OHe⁹⁺ at a bond length of 0.8, lowest π state: bounding the mean inverse distance from the nucleus of charge 8 from both sides by a moment bootstrap

An electron moves around two fixed nuclei on the z axis: A, of charge 8, at z = −0.4, and B, of charge 2, at z = 0.4. Its distances are a from A and b from B. E is the lowest level with angular momentum 1 about the z axis. In atomic units, without the constant Coulomb energy between A and B,
  H = −∇²/2 + V, with V = −8/a − 2/b.
Take it as known from a trial state that E ≤ −10.22646. The trial state's other means are not bounds, however. The task is to bound the mean inverse distance from the nucleus of charge 8 in the exact state, without a basis set.

The configurations are |a − b| ≤ 0.8 ≤ a + b. Let c = (a² + b² − 0.64)/(2ab), the cosine of the angle between the directions to A and B. The lowest state is unique and has no nodes beyond those that its symmetry forces, so it is χ times a function of a and b, where χ = x + iy. As ∇²χ = 0, ∇²(χf) = χΔf, where Δf = ∇²f + 2∇χ·∇f/χ. Then
  |∇a|² = 1, |∇b|² = 1, ∇a·∇b = c, Δa = 4/a, Δb = 4/b.
The quantity to bound is the mean of O = 1/a. In the trial state, which comes from a large variational calculation, this mean is about 2.056 (computed).

Let ψ be the lowest state, ⟨X⟩ the mean of X with weight |ψ|², and g = ∇ ln(ψ/χ). For any function f, ⟨f(H − E)⟩ = 0, which after integrating by parts reads
  ⟨f|g|²/2 + f(V − E) − Δf/4⟩ = 0.
For any vector field Y, integrating by parts gives
  ⟨Y·g + div Y/2⟩ = 0,
where div includes the weight |χ|², so that div(h∇v) = ∇h·∇v + hΔv. Here Y and ∇f must stay bounded near the charges, have no jumps, and grow at most like a power, so that no boundary term is left. The bootstrap keeps a few of these identities, forgets that they come from a wave function, and allows any probability distribution of the configuration and of g that satisfies them. The bound is the most extreme mean of any allowed distribution. An identity that this distribution already satisfies can't improve it alone. One that it violates may not either, if other distributions tie with it. To prove a bound, add the identities with multipliers, so that f and Y become sums. Completing the square in g gives
  ⟨f(V − E) − Δf/4 + div Y/2 − |Y|²/(2f)⟩ ≤ 0, provided that f ≥ 0.
As f ≥ 0, this stays true with E raised to −10.22646. Call the function in these brackets U. Then if O + U ≥ C everywhere, ⟨O⟩ ≥ C, and if O − U ≤ C everywhere, ⟨O⟩ ≤ C. “Proved” means that this was verified rigorously for all configurations by Bernstein subdivision. Proved bounds are rounded outwards. Limits are for ε → 0⁺, and a vanishing probability can still add to a mean that is large there. The distributions are rounded, so they meet even the kept identities only to within about 3% of their terms.

Each round scans a list of 27 simple identities for single additions, taking each f with its matching Y. It also looks for groups, by adding all the identities up to some degree and, if they gain, dropping the least useful in turn. It sets aside additions that gain too little, are numerically doubtful, or would bring more than 6 new identities or 14 in all. Of the rest it keeps the one with the largest estimate of ln(old gap/new gap)/(n + 1), even if another has a better bound. Here n is the number of identities added, and the gap is to the trial state's mean of O. Any other additions shown are picked afterwards, and only if their bounds are worse and don't nearly tie. The tests on the distributions also come afterwards, and play no part in the choice.

First the lower bound. Start with (1), (2) and (3):
  (1) f = 1: ⟨|g|²⟩/2 − 8⟨1/a⟩ − 2⟨1/b⟩ − E = 0.
  (2) Y = ∇a: ⟨∇a·g⟩ + 2⟨1/a⟩ = 0.
  (3) Y = ∇b: ⟨∇b·g⟩ + 2⟨1/b⟩ = 0.
With f = 0.225 and Y = 0.4∇a + 0.23∇b, ⟨O⟩ ≥ 1.41 is proved.
The allowed distribution with the smallest ⟨O⟩ is about this one (computed), which no wave function has:
  probability 1 at a = 1, b = 1.8 (on the axis, on the side of A), with g = −1.78∇a − 1.02∇b
  probability 0.88ε at a = 0.8 + ε, b = ε (at B), with g = −1.78∇a − 1.02∇b
  probability 0.43ε at a = ε, b = 0.8 + ε (at A), with g = −1.78∇a − 1.02∇b

Round 1. Some of the candidate identities, tested on this distribution with E = −10.22646:
  (4) f = b: ⟨b|g|²⟩/2 − ⟨1/b⟩ − 2 − 8⟨b/a⟩ − E⟨b⟩ = 0.
    Here the left side is 7.1 − 1.4 − 2.0 − 17.2 + 18.4 ≈ 4.9.
  (5) Y = b∇a: ⟨b∇a·g⟩ + 2⟨b/a⟩ + ⟨c⟩/2 = 0.
    Here the left side is −5.04 + 4.29 + 0.50 ≈ −0.25.
  (6) Y = a∇a: ⟨a∇a·g⟩ + 5/2 = 0.
    Here the left side is −2.80 + 2.50 ≈ −0.30.
  (7) f = ab: ⟨ab|g|²⟩/2 − ⟨a/b⟩ − ⟨b/a⟩ − 2⟨a⟩ − 8⟨b⟩ − ⟨c⟩/2 − E⟨ab⟩ = 0.
    Here the left side is 7.1 − 1.3 − 2.1 − 2.0 − 14.4 − 0.5 + 18.4 ≈ 5.2.
  (8) Y = ab∇a: ⟨ab∇a·g⟩ + 5⟨b⟩/2 + ⟨ac⟩/2 = 0.
    Here the left side is −5.04 + 4.50 + 0.50 ≈ −0.04.
  (9) Y = ab∇b: ⟨ab∇b·g⟩ + 5⟨a⟩/2 + ⟨bc⟩/2 = 0.
    Here the left side is −5.04 + 2.50 + 0.90 ≈ −1.64.
  (10) f = ab²: ⟨ab²|g|²⟩/2 − 5⟨a⟩/2 − ⟨b²/a⟩ − 2⟨ab⟩ − 8⟨b²⟩ − ⟨bc⟩ − E⟨ab²⟩ = 0.
    Here the left side is 12.7 − 2.5 − 3.5 − 3.6 − 25.9 − 1.8 + 33.1 ≈ 8.5.
  (11) Y = ab²∇a: ⟨ab²∇a·g⟩ + 5⟨b²⟩/2 + ⟨abc⟩ = 0.
    Here the left side is −9.07 + 8.10 + 1.80 ≈ 0.83.
  (12) Y = ab²∇b: ⟨ab²∇b·g⟩ + 3⟨ab⟩ + ⟨b²c⟩/2 = 0.
    Here the left side is −9.07 + 5.40 + 1.62 ≈ −2.05.
  (13) f = a: ⟨a|g|²⟩/2 − ⟨1/a⟩ − 8 − 2⟨a/b⟩ − E⟨a⟩ = 0.
    Here the left side is 3.9 − 1.4 − 8.0 − 2.5 + 10.2 ≈ 2.2.
  (14) Y = a∇b: ⟨a∇b·g⟩ + 2⟨a/b⟩ + ⟨c⟩/2 = 0.
    Here the left side is −2.80 + 2.52 + 0.50 ≈ 0.22.
  (15) Y = b∇b: ⟨b∇b·g⟩ + 5/2 = 0.
    Here the left side is −5.04 + 2.50 ≈ −2.54.
Adding identities to those kept so far would give (computed):
  (7), (8) and (9): ⟨O⟩ ≥ 1.50
  (10), (11) and (12): no gain (meaning under about 1% of what is left to gain)
  (6), (13) and (14): ⟨O⟩ ≥ 1.67
  (4), (5), (6) and (15): ⟨O⟩ ≥ 1.90
Keep (4), (5), (6) and (15). Leaving one of them out would give, for example (computed):
  (4), (5) and (6) alone: ⟨O⟩ ≥ 1.78
  (4), (5) and (15) alone: ⟨O⟩ ≥ 1.60
With f = 0.425 + 0.592b and Y = (0.7 − 0.2a + 3b)∇a + (0.87 − 0.14b)∇b, ⟨O⟩ ≥ 1.896 is proved.
The allowed distribution with the smallest ⟨O⟩ is about this one (computed), which no wave function has:
  probability 0.706 at a = 0.5, b = 0.9 (on the side of A), with g = −3.45∇a − 0.78∇b
  probability 0.2 at a = 0.97, b = 0.47 (on the side of B), with g = −2.72∇a − 1.14∇b
  probability 0.075 at a = 1.4, b = 2.2 (on the axis, on the side of A), with g = −4.06∇a − 0.33∇b
  probability 0.019 at a = 0.085, b = 0.715 (between A and B, on the side of A), with g = −3.33∇a − 0.91∇b

Round 2. Some of the candidate identities, tested on this distribution with E = −10.22646:
  (13) as above.
    Here the left side is 4.86 − 1.90 − 8.00 − 1.71 + 6.68 ≈ −0.07.
  (14) as above.
    Here the left side is −1.82 + 1.71 + 0.25 ≈ 0.14.
  (16) f = a²: ⟨a²|g|²⟩/2 − 5/2 − 2⟨a²/b⟩ − 8⟨a⟩ − E⟨a²⟩ = 0.
    Here the left side is 3.89 − 2.50 − 1.33 − 5.23 + 5.23 ≈ 0.06.
  (17) Y = a²∇a: ⟨a²∇a·g⟩ + 3⟨a⟩ = 0.
    Here the left side is −1.95 + 1.96 ≈ 0.01.
  (18) Y = a²∇b: ⟨a²∇b·g⟩ + 2⟨a²/b⟩ + ⟨ac⟩ = 0.
    Here the left side is −1.57 + 1.33 + 0.38 ≈ 0.14.
Adding identities to those kept so far would give (computed):
  (13) and (14): ⟨O⟩ ≥ 1.907
  (14): ⟨O⟩ ≥ 1.907
  (16), (17) and (18): ⟨O⟩ ≥ 1.937
Keep (16), (17) and (18). Leaving one of them out would give, for example (computed):
  (16) and (17) alone: no gain
  (16) and (18) alone: ⟨O⟩ ≥ 1.931
With f = 0.5619 + 0.507b + 0.2a² and Y = (1.61 + 0.3a + 2.2b + 0.3a²)∇a + (0.59 − 0.04b + 0.6a²)∇b, ⟨O⟩ ≥ 1.934 is proved.
The allowed distribution with the smallest ⟨O⟩ is about this one (computed), which no wave function has:
  probability 0.744 at a = 0.523, b = 0.912 (on the side of A), with g = −3.57∇a − 0.67∇b
  probability 0.11 at a = 0.55, b = 0.49 (on the side of B), with g = −3.38∇a − 0.86∇b
  probability 0.085 at a = 1.24, b = 2.04 (on the axis, on the side of A), with g = −3.64∇a − 0.75∇b
  probability 0.061 at a = 1.25, b = 0.45 (on the axis, on the side of B), with g = −3.12∇a − 1.37∇b
  probability 0.2ε at a = ε, b = 0.8 + ε (at A), with g = −3.48∇a − 0.58∇b

Round 3. Some of the candidate identities, tested on this distribution with E = −10.22646:
  (8) as above.
    Here the left side is −2.58 + 2.33 + 0.18 ≈ −0.07.
  (13) as above.
    Here the left side is 5.14 − 1.94 − 8.00 − 1.54 + 6.46 ≈ 0.12.
  (14) as above.
    Here the left side is −1.76 + 1.54 + 0.24 ≈ 0.02.
  (19) f = a²b: ⟨a²b|g|²⟩/2 − ⟨a²/b⟩ − 5⟨b⟩/2 − 2⟨a²⟩ − 8⟨ab⟩ − ⟨ac⟩ − E⟨a²b⟩ = 0.
    Here the left side is 4.53 − 0.57 − 2.33 − 0.93 − 5.07 − 0.36 + 5.23 ≈ 0.50.
  (20) Y = a²b∇b: ⟨a²b∇b·g⟩ + 5⟨a²⟩/2 + ⟨abc⟩ = 0.
    Here the left side is −1.81 + 1.16 + 0.42 ≈ −0.23.
  (21) Y = a²b∇a: ⟨a²b∇a·g⟩ + 3⟨ab⟩ + ⟨a²c⟩/2 = 0.
    Here the left side is −2.14 + 1.90 + 0.16 ≈ −0.08.
  (7) as above.
    Here the left side is 5.34 − 0.77 − 1.72 − 1.26 − 7.47 − 0.24 + 6.48 ≈ 0.36.
  (9) as above.
    Here the left side is −1.96 + 1.58 + 0.26 ≈ −0.12.
Adding identities to those kept so far would give (computed):
  (8): no gain
  (13) and (14): ⟨O⟩ ≥ 1.968
  (19), (20) and (21): ⟨O⟩ ≥ 1.992
  (14): ⟨O⟩ ≥ 1.951
  (7), (8) and (9): ⟨O⟩ ≥ 1.965
Keep (19), (20) and (21). Leaving one of them out would give, for example (computed):
  (19) and (20) alone: ⟨O⟩ ≥ 1.941
  (19) and (21) alone: ⟨O⟩ ≥ 1.948
With f = 0.6815 + 0.145b + 0.534a² and Y = (1.89 + 0.45a + b + 1.2a² + 0.8a²b)∇a + (0.456 − 0.04b + a² − 0.8a²b)∇b, ⟨O⟩ ≥ 1.99 is proved.

Round 4. Adding identities to those kept so far would give (computed):
  (12): ⟨O⟩ ≥ 2.009
  (14): ⟨O⟩ ≥ 1.998
Keep (12). With f = 1.1192 − 0.019b + 0.46a² + 0.14a²b and Y = (3.516 + 0.42a + 0.5b + 0.6a² + 1.7a²b)∇a + (0.564 − 0.18b + 1.4a² − 1.3a²b + 0.2ab²)∇b, ⟨O⟩ ≥ 2.007 is proved.

Now the upper bound. Start with (1), (2) and (3).
With f = 0.2 and Y = 1.3∇a + 0.2∇b, ⟨O⟩ ≤ 3.58 is proved.

Round 1. Adding identities to those kept so far would give (computed):
  (4), (5), (6) and (13): ⟨O⟩ ≤ 2.23
  (6), (13) and (14): ⟨O⟩ ≤ 2.71
  (19), (20) and (21): no gain
  (16), (17) and (18): ⟨O⟩ ≤ 2.57
  (4), (5) and (15): ⟨O⟩ ≤ 2.75
Keep (4), (5), (6) and (13). Leaving one of them out would give, for example (computed):
  (4), (5) and (13) alone: ⟨O⟩ ≤ 2.42
  (4), (5) and (6) alone: ⟨O⟩ ≤ 2.39
With f = 0.607 − 0.56a + 0.56b and Y = (2.5 − 2.5a + 2.5b)∇a + 0.52∇b, ⟨O⟩ ≤ 2.237 is proved.
The allowed distribution with the largest ⟨O⟩ is about this one (computed), which no wave function has:
  probability 0.66 at a = 0.546, b = 0.674 (on the side of A), with g = −4.16∇a − 0.77∇b
  probability 0.34 at a = 0.332, b = 1.132 (on the axis, on the side of A), with g = −4.27∇a − 0.49∇b
  probability 0.074ε at a = 1/ε, b = 1/ε + 0.8 (far away, on the axis, on the side of A), with g = −4.27∇a − 0.49∇b

Round 2. Some of the candidate identities, tested on this distribution with E = −10.22646:
  (22) f = a³: ⟨a³|g|²⟩/2 − 9⟨a⟩/2 − 2⟨a³/b⟩ − 8⟨a²⟩ − E⟨a³⟩ = 0.
    Here the left side tends to +∞.
  (23) Y = a³∇a: ⟨a³∇a·g⟩ + 7⟨a²⟩/2 = 0.
    Here the left side tends to −∞.
  (24) Y = a³∇b: ⟨a³∇b·g⟩ + 2⟨a³/b⟩ + 3⟨a²c⟩/2 = 0.
    Here the left side tends to −∞.
  (15) as above.
    Here the left side is −2.81 + 2.50 ≈ −0.31.
Adding identities to those kept so far would give (computed):
  (22), (23) and (24): ⟨O⟩ ≤ 2.140
  (15): ⟨O⟩ ≤ 2.214
Keep (22), (23) and (24). Leaving one of them out would give, for example (computed):
  (22) and (23) alone: ⟨O⟩ ≤ 2.148
  (22) and (24) alone: ⟨O⟩ ≤ 2.158
With f = 0.7175 − 0.797a + 0.644b + 0.02a³ and Y = (2.65 − 3.4a + 3b + 0.2a³)∇a + (0.626 − 0.2a³)∇b, ⟨O⟩ ≤ 2.144 is proved.
The allowed distribution with the largest ⟨O⟩ is about this one (computed), which no wave function has:
  probability 0.421 at a = 0.56, b = 0.46 (on the side of B), with g = −3.79∇a − ∇b
  probability 0.34 at a = 0.7, b = 1.5 (on the axis, on the side of A), with g = −4.27∇a − 0.49∇b
  probability 0.19 at a = 0.22, b = 1.02 (on the axis, on the side of A), with g = −4.14∇a − 0.52∇b
  probability 0.031 at a = 0.95, b = 0.79 (on the side of B), with g = −4.03∇a − 0.93∇b
  probability 0.018 at a = 1.3, b = 0.5 (on the axis, on the side of B), with g = −3.58∇a − 3.94∇b

Round 3. Some of the candidate identities, tested on this distribution with E = −10.22646:
  (25) Y = b²∇a: ⟨b²∇a·g⟩ + 2⟨b²/a⟩ + ⟨bc⟩ = 0.
    Here the left side is −5.00 + 4.35 + 0.68 ≈ 0.03.
  (15) as above.
    Here the left side is −3.51 + 2.50 ≈ −1.01.
  (17) as above.
    Here the left side is −1.66 + 1.71 ≈ 0.05.
Adding identities to those kept so far would give (computed):
  (25): no gain
  (15): ⟨O⟩ ≤ 2.092
  (17): no gain
Keep (15). With f = 1.1445 − 1.142a + 0.313b + 0.108a³ and Y = (4.238 − 4.7a + 1.6b + 0.6a³)∇a + (0.564 − 0.12b − 0.2a³)∇b, ⟨O⟩ ≤ 2.093 is proved.
The allowed distribution with the largest ⟨O⟩ is about this one (computed), which no wave function has:
  probability 0.585 at a = 0.428, b = 0.841 (on the side of A), with g = −3.9∇a − 0.48∇b
  probability 0.35 at a = 0.87, b = 1.17 (on the side of A), with g = −4.11∇a − 0.5∇b
  probability 0.034 at a = 0.12, b = 0.92 (on the axis, on the side of A), with g = −3.97∇a − 0.35∇b
  probability 0.026 at a = 0.65, b = 0.15 (between A and B, on the side of B), with g = −3.32∇a − 1.03∇b
  probability 0.005 at a = 1.6, b = 0.9 (on the side of B), with g = −14.9∇a + 8.78∇b

Round 4. Some of the candidate identities, tested on this distribution with E = −10.22646:
  (9) as above.
    Here the left side is −1.68 + 1.46 + 0.25 ≈ 0.03.
  (26) f = b²: ⟨b²|g|²⟩/2 − 5/2 − 8⟨b²/a⟩ − 2⟨b⟩ − E⟨b²⟩ = 0.
    Here the left side is 8.7 − 2.5 − 14.1 − 1.9 + 9.5 ≈ −0.3.
  (25) as above.
    Here the left side is −3.98 + 3.52 + 0.50 ≈ 0.04.
  (27) Y = b²∇b: ⟨b²∇b·g⟩ + 3⟨b⟩ = 0.
    Here the left side is −2.58 + 2.82 ≈ 0.24.
  (17) as above.
    Here the left side is −1.73 + 1.75 ≈ 0.02.
Adding identities to those kept so far would give (computed):
  (9): ⟨O⟩ ≤ 2.091
  (27): ⟨O⟩ ≤ 2.086
  (25), (26) and (27): ⟨O⟩ ≤ 2.076
  (17): no gain
Keep (25), (26) and (27). Leaving one of them out would give, for example (computed):
  (25) and (26) alone: ⟨O⟩ ≤ 2.080
  (26) and (27) alone: ⟨O⟩ ≤ 2.083
With f = 1.2586 − 1.09a + 0.351b − 0.104b² + 0.098a³ and Y = (4.543 − 4.5a + 2.12b − 0.6b² + 0.55a³)∇a + (0.717 − 0.41b + 0.07b² − 0.17a³)∇b, ⟨O⟩ ≤ 2.077 is proved.

Together, 2.007 ≤ ⟨O⟩ ≤ 2.077.